Error bounds on the dipole moment μ_z of aminoborane

Aminoborane, H₂BNH₂, has the twofold axis z pointing from B to N, and its two ends twisted by τ from the planar (yz) form. It has B–H = 1.21 Å, B–N = 1.39 Å, N–H′ = 1.01 Å, ∠HBN = 119°, ∠H′NB = 123° and τ = 0°. Ĥ is the Coulomb Hamiltonian of 10 electrons (6 more are frozen) in 9 orbitals: 4a₁² 1b₂² 5a₁² 2b₂² 1b₁² of Hartree–Fock (RHF) in cc-pVDZ, and the lowest 4 of the 6 virtual combinations closest to the STO-3G space. Its rounded integrals define a finite-basis problem, not the continuum one. Energies are in mEh, with totals counted from E(RHF) = −81.499 Eh. The Fock levels are 4a₁ −712 (43% on N), 1b₂ −680 (54% on N), 5a₁ −547 (39% on B), 2b₂ −456 (54% on H), 1b₁ −435 (84% on N), 2b₁ 295 (84% on B), 6a₁ 549 (54% on H′), 3b₂ 575 (43% on H′) and 7a₁ 644 (53% on B). Percentages are uncertified weights of orbitals on sets of like atoms and, below, of vectors in excitations i → a of the RHF determinant (only the largest are listed).

ψ is the lowest of 1408 ¹A₁ states (in C₂v), and A is the dipole moment μ_z, Σqz over all charges q, about the centre of nuclear charge (in D). Operators are projected on these states. Enclose ⟨A⟩ in ψ from the means E, a and standard deviations σ, Δ of Ĥ, A in trial states φ: the normalized Møller–Plesset wavefunctions through a given order. A sharp floor under the second level may be used. Bounds are rounded outwards. Widths are taken from the printed bounds; other table entries, intermediate steps and diagnostics use unrounded values.

As an exception, ratios quoted in the text come from the printed numbers. Bounds on sin θ and the margin after ± are rounded up, and the worst-case cos θ down.

The one-electron matrix of A has the rounded eigenvalues −5.28, −4.96, −2.97, −1.82, −0.91, 3.72, 5.58, 5.81, 6.81, and the frozen electrons add −4.35. Filling the unrounded ones from either end with 5 pairs gives A₋ = −36.3 ≤ A ≤ A₊ = 37.7. Shell by shell, RHF gives −4.355 (frozen electrons) − 2×0.156 (4a₁) − 2×3.373 (1b₂) + 2×3.945 (5a₁) + 2×4.829 (2b₂) − 2×2.113 (1b₁) ≈ 1.91. The determinant's Δ² = 2×2.23² (1b₁ → 2b₁) + 2×1.90² (2b₂ → 3b₂) + 2×1.40² (5a₁ → 6a₁) + 2×1.28² (1b₂ → 3b₂) + 2×0.773² (4a₁ → 6a₁) + 2×0.641² (5a₁ → 7a₁) ≈ 5.14², and its σ² = 244² is 12% 1b₂² → 3b₂², 11% 1b₁² → 2b₁² and 8.9% 4a₁ 1b₂ → 6a₁ 3b₂. The second ¹A₁ level (89% 1b₁ → 2b₁), rounded down, is β = 389. A verified Cholesky factorization of Ĥ − β plus a rank-one term proves that only ψ lies below it (this step needs the whole matrix, and is not timed below).

Write ψ = φ cos θ + χ sin θ, with χ ⊥ φ. Any admixture of levels above β adds to the spread of φ's energy, so (Temple, Eckart) tan θ ≤ σ/(β − E), which for order 1 is 75.37/(389 + 33.8): at worst, sin θ = 0.1755 and cos θ = 0.9844. If B ⪰ 0 has mean b in φ, Cauchy–Schwarz gives ⟨B⟩ ≥ ⟨ψ|B|φ⟩²/b ≥ (b cos θ − Δ sin θ)²/b for a positive bracket (Weinhold). Here a = 1.93 and Δ = 5.022. For B = A + 36.3 the bracket is 38.23×0.9844 − 5.022×0.1755 = 36.75, so ⟨A⟩ ≥ −36.3 + 36.75²/38.23 ≈ −1.0. For B = 37.7 − A the bracket is 35.77×0.9844 − 5.022×0.1755 = 34.33, so ⟨A⟩ ≤ 37.7 − 34.33²/35.77 ≈ 4.8. Without Δ, the bound a ± (A₊ − A₋) sin θ = 1.93 ± 13.0 is 4.5 times as wide.

The same steps for each trial state, with the milliseconds taken to find it, give:
φ | dimension | ms | E | σ | a | Δ | sin θ ≤ | lower | upper
RHF | 1 | <0.1 | 0.0 | 244 | 1.91 | 5.14 | 0.531 | −13.3 | 16.5
order 1 | 73 | 1 | −33.8 | 75.4 | 1.93 | 5.02 | 0.176 | −1.0 | 4.8
order 2 | 737 | 2 | −37.2 | 28.6 | 2.00 | 5.04 | 0.0670 | 1.1 | 2.9
order 3 | 1357 | 3 | −37.7 | 12.4 | 2.04 | 5.06 | 0.0291 | 1.71 | 2.37
order 4 | 1408 | 3 | −37.8 | 5.78 | 2.06 | 5.06 | 0.0136 | 1.91 | 2.21
order 6 | 1408 | 5 | −37.8 | 1.39 | 2.073 | 5.07 | 0.00326 | 2.039 | 2.107
order 8 | 1408 | 6 | −37.8 | 0.349 | 2.077 | 5.07 | 0.000818 | 2.068 | 2.086

The RHF value, 1.9096, is first excluded by order 4, and order 8 proves that correlation in this space raises ⟨A⟩ by 0.158 to 0.177 D. ⟨A⟩ is positive, as order 2 is the first to prove. The width at order 8 is 11% of 0.168, the distance from RHF's 1.910 to the uncertified true 2.078.

Diagonalization (uncertified) gives E₀ = −37.80 and ⟨A⟩ = 2.0784, and locates the slack. For some of the trial states, the table compares the bound on sin θ that an exact E₀ would allow with the true value, and then shows what the error χ is made of and how much it changes ⟨A⟩:
φ | E − E₀ | Eckart's √((E − E₀)/(β − E₀)) | true sin θ | χ | cosine of χ and (A − a)φ | linear term, sin 2θ ⟨χ, Aφ⟩ | ⟨A⟩ − a
order 1 | 4.0 | 0.097 | 0.061 | 57% doubles | 0.23 | 0.14 | 0.15
order 2 | 0.63 | 0.039 | 0.027 | 44% doubles | 0.29 | 0.078 | 0.079
order 3 | 0.13 | 0.018 | 0.013 | 45% singles | 0.32 | 0.041 | 0.041
order 4 | 0.028 | 0.0082 | 0.0061 | 45% singles | 0.34 | 0.021 | 0.021
order 6 | 0.0017 | 0.0020 | 0.0015 | 42% singles | 0.35 | 0.0051 | 0.0051

At order 2, the bound on sin θ is 2.5 times the truth: it allows for an error only 427 above E₀, while the root-mean-square excitation is 1070.

With order 8's sin θ ≤ 0.000818, other observables are bounded too:
observable | range | RHF | a | Δ | lower | upper
electric field gradient at N, Σq(3x² − r²)/r⁵ over all other charges q, about that nucleus (in a.u.) | [−4.78, 4.18] | −0.6467 | −0.5614 | 1.66 | −0.5641 | −0.5586
spatial extent, Σr² over the 10 active electrons, about the centre of nuclear charge (in a₀²) | [47, 103.8] | 71.421 | 71.519 | 7.46 | 71.506 | 71.532

Varying B–N, with new orbitals, order 8 gives:
B–N | β − E | σ | sin θ ≤ | range | a | Δ | lower | upper
1.20 Å | 527 | 0.311 | 0.000590 | [−34.7, 35.5] | 2.712 | 4.87 | 2.706 | 2.718
1.39 Å | 427 | 0.349 | 0.000818 | [−36.3, 37.7] | 2.077 | 5.07 | 2.068 | 2.086
1.60 Å | 332 | 0.692 | 0.00209 | [−33.3, 39.5] | 1.355 | 5.65 | 1.331 | 1.379
1.90 Å | 230 | 5.50 | 0.0239 | [−26.1, 51.4] | 0.37 | 5.92 | 0.07 | 0.68
2.20 Å | 160 | 72.6 | 0.413 | [−21.7, 64.4] | −0.5 | 6.03 | −8.4 | 15.1

So ⟨A⟩ falls at each step up to 1.90 Å.